Magnetization curves of an Ising model on the fcc lattice, with J₁, J₂, J₃ and J₄

The infinite fcc lattice consists of the integer points (x, y, z) with x + y + z even, with metric R² = x² + y² + z². Each site has a spin σ = ±1, and H = Σ J σᵢσⱼ, counting each pair once, with couplings labelled by symmetry class.

class | R² | example | pairs per site
1 | 2 | (0,0,0) to (1,1,0) | 6
2 | 4 | (0,0,0) to (2,0,0) | 3
3 | 6 | (0,0,0) to (2,1,1) | 12
4 | 8 | (0,0,0) to (2,2,0) | 6

Bound the least energy per site E₀ at each magnetization M from 0 to 1, for (J₁, J₂, J₃, J₄) = (10, −3, 6, −10), (10, −8, 8, 1), (5, −3, −3, 3), (6, 3, 2, −2), (3, 2, 1, −1) and (4, 1, −2, 1).

With spatial averages M = ⟨σ⟩ and C = ⟨σᵢσⱼ⟩, the energy per site is E = 6J₁C₁ + 3J₂C₂ + 12J₃C₃ + 6J₄C₄. An inequality that holds in every state of a small cluster can be averaged over all the cluster's symmetry images. That makes it a linear constraint on these moments in any configuration, periodic or not. Below, a, b, c, … are the values on a cluster's sites, in order, and brackets give the classes of their pairs. Coexisting domains of two structures attain the chord between their points (M, E). Kanamori's method proves a chord to be E₀ by writing E minus the chord as a sum of nonnegative terms.

For (10, −3, 6, −10), E = 60C₁ − 9C₂ + 72C₃ − 60C₄. A search of periodic cells suggests these structures, with moments (M, C₁, C₂, C₃, C₄):
I: σ = −1 only where y ≡ 0 mod 2 (2-site cell, L1₀ order); (0, −1/3, 1, −1/3, 1); E = −113
II: σ = −1 only at (0,0,0), with periods (2,0,0), (0,2,0), (0,0,2) (4-site cell, L1₂ order); (1/2, 0, 1, 0, 1); E = −69
III: σ = +1 everywhere; (1, 1, 1, 1, 1); E = 63

On the right triangle a (0,0,0), b (2,0,0), c (0,1,1) [ac in class 1; ab in 2; bc in 3], ⟨(b+c−a)²⟩ = 3 − 2C₁ − 2C₂ + 2C₃ ≥ 1, as the sum is odd, so L₁ = 1 − C₁ − C₂ + C₃ ≥ 0.
On the tetrahedron a (0,−1,−1), b (2,0,0), c (1,1,0), d (1,0,1) [bc, bd, cd in 1; ab, ac, ad in 3], ⟨(a+b+c+d−1)²⟩ = 5 − 8M + 6C₁ + 6C₃ ≥ 1, so L₂ = 2 − 4M + 3C₁ + 3C₃ ≥ 0.
Chord I–II is exact, as E − (88M − 113) = 6L₁ + 22L₂ + 3(1 − C₂) + 60(1 − C₄) ≥ 0.
On (0,0,0), (2,1,1) [in class 3], L₃ = ⟨(1−a)(1−b)⟩ = 1 − 2M + C₃ ≥ 0.
On (0,0,0), (1,1,0) [in class 1], L₄ = ⟨(1−a)(1−b)⟩ = 1 − 2M + C₁ ≥ 0.
Chord II–III is exact, as E − (264M − 201) = 72L₃ + 60L₄ + 9(1 − C₂) + 60(1 − C₄) ≥ 0.

So in a field, with energy E − hM, M = 0 for 0 < h < 88, M = 1/2 for 88 < h < 264 and M = 1 for h > 264. A linear program at fixed M also bounds E₀, starting from the range that the one-site moment leaves each term alone (Fréchet's inequalities). The table gives its bound at the M of I and II as larger clusters are admitted, and the worst gap there, relative to the 113 by which I beats a random arrangement with the same M, which has E = 0.

M | 0 | 1/2 | gap
each term alone (Fréchet) | −201 | −69 | 78%
plus L on ≤ 3 sites | −201 | −69 | 78%
plus L on ≤ 4 sites | −113 | −69 | 0

For (10, −8, 8, 1), E = 60C₁ − 24C₂ + 96C₃ + 6C₄. The candidates are:
I: M = 0, E = −70
IV: σ = −1 only where z ≡ 0 mod 3 (3-site cell); (1/3, 1/9, 5/9, −1/3, 1/9); E = −38
II: M = 1/2, E = −18
III: M = 1, E = 138

On (0,0,0), (2,0,0), (0,2,0) [ab, ac in 2; bc in 4], (b+c−a)² ≥ 1 gives L₅ = 1 − 2C₂ + C₄ ≥ 0.
On (1,2,−1), (0,0,0), (2,1,1) [all pairs in class 3], (a+b+c)² ≥ 1 gives L₆ = 1 + 3C₃ ≥ 0.
Chord I–IV is exact, as E − (96M − 70) = 12L₁ + 24L₂ + 6L₅ + 4L₆ ≥ 0.
Chord IV–II is exact, as E − (120M − 78) = 12L₁ + 24L₂ + 12L₃ + 6L₅ ≥ 0.
Chord II–III is exact, as E − (312M − 174) = 96L₃ + 60L₄ + 12L₅ + 6(1 − C₄) ≥ 0.
So M = 0 for 0 < h < 96, M = 1/3 for 96 < h < 120, M = 1/2 for 120 < h < 312 and M = 1 for h > 312. At M = 0 the linear program's bound, with Fréchet's inequalities always kept, drops from −70 to −110 without L₂, −82 without L₅ and −76 without L₆. No other single L matters there.

For (5, −3, −3, 3), E = 30C₁ − 9C₂ − 36C₃ + 18C₄. The candidates are:
V: σ = −1 only where 2x + z ≡ 0, 1 mod 4 (4-site cell, chalcopyrite-like order); (0, −1/3, 1/3, 1/3, −1/3); E = −31
VI: σ = −1 only where 2y − z ≡ 0, 3 mod 8 (8-site cell); (1/2, 1/12, 1/3, 5/12, 0); E = −31/2
III: M = 1, E = 3

On the regular tetrahedron a (0,0,0), b (2,2,0), c (2,0,2), d (0,2,2) [all pairs in class 4], ⟨(a+b+c+d−1)²⟩ = 5 − 8M + 12C₄ ≥ 1, so L₇ = 1 − 2M + 3C₄ ≥ 0.
On the tetrahedron a (0,0,0), b (2,0,0), c (0,2,0), d (0,0,2) [ab, ac, ad in 2; bc, bd, cd in 4], ⟨(b+c+d−a−1)²⟩ = 5 − 4M − 6C₂ + 6C₄ ≥ 1, so L₈ = 2 − 2M − 3C₂ + 3C₄ ≥ 0.
On the sites of L₂, ⟨(b+c+d−a−1)²⟩ = 5 − 4M + 6C₁ − 6C₃ ≥ 1, so L₉ = 2 − 2M + 3C₁ − 3C₃ ≥ 0.
On a (2,0,0), b (1,1,0), c (0,2,0), d (1,0,1), e (0,1,1), f (0,0,2), g (2,2,2) [ab, ad, bc, bd, be, ce, de, df, ef in 1; ae, bf, bg, cd, dg, eg in 3; ac, af, ag, cf, cg, fg in 4], ⟨(a−b+c−d−e+f+2g−1)²⟩ = 11 − 4M − 6C₁ − 18C₃ + 18C₄ ≥ 1, so L₁₀ = 5 − 2M − 3C₁ − 9C₃ + 9C₄ ≥ 0.
Chord V–VI is exact, as E − (31M − 31) = (3/2)L₇ + 3L₈ + (21/2)L₉ + (1/2)L₁₀ ≥ 0.
On (0,0,0), (2,2,0) [in class 4], L₁₁ = ⟨(1−a)(1−b)⟩ = 1 − 2M + C₄ ≥ 0.
Chord VI–III is exact, as E − (37M − 34) = 3L₈ + (21/2)L₉ + (1/2)L₁₀ + (9/2)L₁₁ ≥ 0.
So M = 0 for 0 < h < 31, M = 1/2 for 31 < h < 37 and M = 1 for h > 37. At M = 0 the linear program's bound drops from −31 to −33 without L₇, −69 without L₉ and −35 without L₁₀. No other single L matters there.

For (6, 3, 2, −2), E = 36C₁ + 9C₂ + 24C₃ − 12C₄. The candidates are:
I: M = 0, E = −23
VII: σ = −1 only at (0,0,0), (1,1,0), (1,1,2), with periods (2,2,0), (2,0,2), (0,2,2) (8-site cell); (1/4, −1/6, 1/2, −1/6, 1); E = −35/2
II: M = 1/2, E = −3
VIII: σ = −1 only at (0,0,0), with periods (2,2,0), (2,0,2), (0,2,2) (8-site cell); (3/4, 1/2, 1/2, 1/2, 1); E = 45/2
III: M = 1, E = 57

On (0,0,0), (2,2,0), (1,0,1) [ac in 1; bc in 3; ab in 4], (b+c−a)² ≥ 1 gives L₁₂ = 1 − C₁ + C₃ − C₄ ≥ 0.
On a (1,0,−1), b (1,−1,0), c (0,0,0), d (2,0,0), e (1,1,0), f (0,−1,1), g (1,0,1), k (0,1,1), add these lines, whose means follow the arrows:
  −(a + b + c + d + e + f + g + k) → −8M
  ab + ac + ad + ae + bc + bd + bf + bg + ce + cf + cg + ck + de + dg + eg + ek + fg + gk → 18C₁
  ag + be + cd + fk → 4C₂
  af + ak + bk + df + dk + ef → 6C₃
Over 2⁸ states the least sum is −4, so L₁₃ = 2 − 4M + 9C₁ + 2C₂ + 3C₃ ≥ 0.
Chord I–VII is exact, as E − (22M − 23) = L₂ + (15/2)L₁₂ + (9/2)L₁₃ + (9/2)(1 − C₄) ≥ 0.
On the sites of L₁₃, add:
  −3(a + b + c + d + e + f + g + k) → −24M
  ab + ac + ad + ae + bc + bd + bf + bg + ce + cf + cg + ck + de + dg + eg + ek + fg + gk → 18C₁
  ag + be + cd + fk → 4C₂
  af + ak + bk + df + dk + ef → 6C₃
Over 2⁸ states the least sum is −8, so L₁₄ = 4 − 12M + 9C₁ + 2C₂ + 3C₃ ≥ 0.
Chord VII–II is exact, as E − (58M − 32) = L₂ + (15/2)L₁₂ + (9/2)L₁₄ + (9/2)(1 − C₄) ≥ 0.
On the sites of L₁₃, add:
  −5(a + b + c + d + e + f + g + k) → −40M
  ab + ac + ad + ae + bc + bd + bf + bg + ce + cf + cg + ck + de + dg + eg + ek + fg + gk → 18C₁
  ag + be + cd + fk → 4C₂
  af + ak + bk + df + dk + ef → 6C₃
Over 2⁸ states the least sum is −16, so L₁₅ = 8 − 20M + 9C₁ + 2C₂ + 3C₃ ≥ 0.
Chord II–VIII is exact, as E − (102M − 54) = 6L₃ + (9/2)L₁₂ + (9/2)L₁₅ + (15/2)(1 − C₄) ≥ 0.
On (0,0,0), (2,0,0) [in class 2], L₁₆ = ⟨(1−a)(1−b)⟩ = 1 − 2M + C₂ ≥ 0.
Chord VIII–III is exact, as E − (138M − 81) = 24L₃ + 36L₄ + 9L₁₆ + 12(1 − C₄) ≥ 0.
So M = 0 for 0 < h < 22, M = 1/4 for 22 < h < 58, M = 1/2 for 58 < h < 102, M = 3/4 for 102 < h < 138 and M = 1 for h > 138. At M = 0 the linear program's bound drops from −23 to −25 without L₁₂ and −32 without L₁₃. No other single L matters there.

For (3, 2, 1, −1), E = 18C₁ + 6C₂ + 12C₃ − 6C₄. The candidates are:
IX: σ = −1 only where x + y − z ≡ 0 mod 4 (2-site cell, L1₁ order); (0, 0, −1, 0, 1); E = −12
X: σ = −1 only at (0,0,0), (1,0,3), (0,1,3), with periods (2,2,0), (2,0,2), (0,2,2) (8-site cell); (1/4, 0, −1/2, 0, 1); E = −9
XI: σ = −1 only at (0,0,0), with periods (1,0,1), (1,2,−1), (−1,2,1) (4-site cell); (1/2, 1/6, 0, 1/6, 1); E = −1
VIII: M = 3/4, E = 12
III: M = 1, E = 30

Chord IX–X is exact, as E − (12M − 12) = (9/2)L₁₂ + (5/2)L₁₃ + L₁₆ + (3/2)(1 − C₄) ≥ 0.
Chord X–XI is exact, as E − (32M − 17) = (9/2)L₁₂ + (5/2)L₁₄ + L₁₆ + (3/2)(1 − C₄) ≥ 0.
Chord XI–VIII is exact, as E − (52M − 27) = (9/2)L₁₂ + (5/2)L₁₅ + L₁₆ + (3/2)(1 − C₄) ≥ 0.
Chord VIII–III is exact, as E − (72M − 42) = 12L₃ + 18L₄ + 6L₁₆ + 6(1 − C₄) ≥ 0.
So M = 0 for 0 < h < 12, M = 1/4 for 12 < h < 32, M = 1/2 for 32 < h < 52, M = 3/4 for 52 < h < 72 and M = 1 for h > 72. At M = 0 the linear program's bound drops from −12 to −14 without L₁₂ and −17 without L₁₃. No other single L matters there.

For (4, 1, −2, 1), E = 24C₁ + 3C₂ − 24C₃ + 6C₄. The candidates are:
V: M = 0, E = −17
XII: σ = −1 only where x − z ≡ 0 mod 3 (3-site cell); (1/3, −1/9, 1/9, 1/3, −1/9); E = −11
VI: M = 1/2, E = −7
III: M = 1, E = 9

On the regular tetrahedron a (0,0,0), b (1,1,0), c (1,0,1), d (0,1,1) [all pairs in class 1], ⟨(a+b+c+d−1)²⟩ = 5 − 8M + 12C₁ ≥ 1, so L₁₇ = 1 − 2M + 3C₁ ≥ 0.
On a (0,0,0), b (1,1,0), c (2,2,0), d (1,0,1), e (0,1,1), f (2,1,1), g (1,2,1), k (2,0,2), l (1,1,2), m (0,2,2), add:
  a + c + k + m − (b + d + e + f + g + l) → −2M
  bd + be + bf + bg + de + df + dl + eg + el + fg + fl + gl − (ab + ad + ae + bc + cf + cg + dk + em + fk + gm + kl + lm) → 0, in class 1
  bl + dg + ef → 3C₂
  −(af + ag + al + bk + bm + cd + ce + cl + dm + ek + fm + gk) → −12C₃
  ac + ak + am + ck + cm + km → 6C₄
Over 2¹⁰ states the least sum is −5, so L₁₈ = 5 − 2M + 3C₂ − 12C₃ + 6C₄ ≥ 0.
Chord V–XII is exact, as E − (18M − 17) = 4L₉ + 4L₁₇ + L₁₈ ≥ 0.
On the regular octahedron a (1,0,−1), b (1,−1,0), c (0,0,0), d (2,0,0), e (1,1,0), f (1,0,1) [ab, ac, ad, ae, bc, bd, bf, ce, cf, de, df, ef in 1; af, be, cd in 2], ⟨(a+b+c+d+e+f−3)²⟩ = 15 − 36M + 24C₁ + 6C₂ ≥ 1, so L₁₉ = 7 − 18M + 12C₁ + 3C₂ ≥ 0.
Chord XII–VI is exact, as E − (24M − 19) = L₇ + 6L₉ + (1/2)L₁₈ + (1/2)L₁₉ ≥ 0.
On a (0,0,0), b (2,0,0), c (1,1,0), d (0,2,0), e (2,2,0), f (1,0,1), g (0,1,1), k (2,1,1), l (1,2,1), m (0,0,2), o (2,0,2), p (1,1,2), r (0,2,2), s (2,2,2), add:
  −4(c + f + g + k + l + p) − 6(a + b + d + e + m + o + r + s) → −72M
  ac + af + ag + bc + bf + bk + cd + ce + cf + cg + ck + cl + dg + dl + ek + el + fg + fk + fm + fo + fp + gl + gm + gp + gr + kl + ko + kp + ks + lp + lr + ls + mp + op + pr + ps → 36C₁
  ab + ad + am + be + bo + de + dr + es + mo + mr + os + rs − 2(cp + fl + gk) → 6C₂
  −(ak + al + ap + bg + bl + bp + cm + co + cr + cs + df + dk + dp + ef + eg + ep + fr + fs + go + gs + km + kr + lm + lo) → −24C₃
  ae + ao + ar + bd + bm + bs + dm + ds + eo + er + ms + or → 12C₄
Over 2¹⁴ states the least sum is −42, so L₂₀ = 7 − 12M + 6C₁ + C₂ − 4C₃ + 2C₄ ≥ 0.
On a cluster of 19 sites, optimized weights (not listed), checked on all 2¹⁹ states, give L₂₁ = 11 − 21M + 12C₁ + 3C₂ − 6C₃ + 3C₄ ≥ 0.
Chord VI–III is not proved: E − (32M − 349/15) = (64/15)L₉ + (2/5)L₁₁ + (1/3)L₁₈ + (8/5)L₂₀ + (2/15)L₂₁ ≥ 0 falls 4/15 short, at moments (3/5, 11/45, 17/45, 23/45, 1/5) for which no structure was found.
So M = 0 for 0 < h < 18 and M = 1/3 for 18 < h < 24. This leaves out the structures next to an unproved chord. At M = 0 the linear program's bound drops from −17 to −25 without L₉, −87/5 without L₁₇ and −59/3 without L₁₈. No other single L matters there.

The searches whose results were kept took 2 s.